Two electrons in a triple well, in one dimension

Two electrons (ħ = m = 1) move in the continuum on the whole line, in the potential v(x) = −3/cosh²((x + 2)/0.75) − 3.5/cosh²(x/0.75) − 3/cosh²((x − 2)/0.75). They have the softened Coulomb repulsion w(r) = 2/√(r² + 1). E is the lowest singlet, and E′ the lowest triplet.

Bounds, including those on v and orbital energies, are rounded outwards (lower ones down, upper ones up). Gaps come from the printed numbers.

Cutting the line at ±7 with Neumann conditions can only lower E, and v ≥ −0.001 outside. With one or two electrons out there, their repulsion dropped and the rest bounded as below, the energy is at least −2.472 − 0.001 = −2.473 or −2 × 0.001 = −0.002. So a lower bound for |x| < 7 holds on the whole line, up to −2.473.

Inside the cuts, orbitals 1 to 5 have energies of at least −2.472, −1.942, −1.693, −0.474, −0.037. Dropping w gives E ≥ −2 × 2.472 = −4.944.

A preliminary trial state gives E ≤ −3.7. Bazley's inequality w ≥ P[P(w + c)⁻¹P]⁻¹P − c holds for any projection P and shift c > 0. If P keeps the orbital products with energy under the cutoff −3.7 + c, all others stay at or above −3.7, and a finite matrix gives the bound. For the orbitals (1,1) alone, ⟨w⟩ ≈ 1.494 would become 1/0.7185 − 0.05 ≈ 1.342 at c = 0.05. The cutoff −3.65 keeps (1,1), (1,2), (1,3) and (2,2), where 1/(w + 0.05) ≈ [[0.719, 0, −0.212, −0.143], [0, 0.893, 0, 0], [−0.212, 0, 0.994, 0.354], [−0.143, 0, 0.354, 1.174]]. From unrounded entries and orbital energies, H becomes [[−3.497, 0, 0.285, 0.097], [0, −3.342, 0, 0], [0.285, 0, −3.032, −0.321], [0.097, 0, −0.321, −2.972]], which gives −3.710. The best trial state's main configurations in the first eight orbitals have these uncertified weights.
orbitals | energy | in that matrix's lowest state | in the best trial state (hard-wall orbitals)
(1,1) | −2 × 2.472 = −4.944 | 0.6539 | 0.6498
(1,3) | −2.472 − 1.693 = −4.165 | 0.2430 | 0.2420
(2,2) | −2 × 1.942 = −3.884 | 0.1031 | 0.1066
(2,4) | −1.942 − 0.474 = −2.416 | left out | 0.0005
(1,5) | −2.472 − 0.037 = −2.509 | left out | 0.0005
(3,3) | −2 × 1.693 = −3.386 | left out | 0.0003
all others | – | under 0.0005 | 0.0003

Rayleigh–Ritz with walls at ±7 gives upper bounds, and gaps are relative to w's effect, 1.24.
c | cutoff | Neumann states | lower | upper | gap | time
0.05 | −3.65 | 4 | −3.7093 | −3.7001 | 0.74% | 30 ms
1.5 | −2.2 | 11 | −3.7050 | −3.7035 | 0.12% | 30 ms
3 | −0.7 | 28 | −3.70460 | −3.70427 | 0.027% | 40 ms
10 | 6.3 | 145 | −3.7045001 | −3.7044922 | 0.00064% | 60 ms
So −3.7045001 ≤ E ≤ −3.7044922. Removing one electron leaves one electron in [−2.47123, −2.47122], costing 1.2332622 to 1.2332801.

The same method encloses the other state.
state | bound without w (inside the cuts) | main orbitals and weight | lower | upper | minus E
lowest triplet | −4.414 | (1,2), 90% | −3.6085653 | −3.6085613 | [0.0959269, 0.0959388]

Other repulsions give:
w | E | E′ − E
0.2/√(r² + 1) | [−4.79485, −4.79484] | [0.47004, 0.47006]
0.5/√(r² + 1) | [−4.58103, −4.58102] | [0.38487, 0.38489]
1/√(r² + 1) | [−4.24975, −4.24974] | [0.25982, 0.25984]
3/√(r² + 1) | [−3.29703, −3.29701] | [0.03114, 0.03118]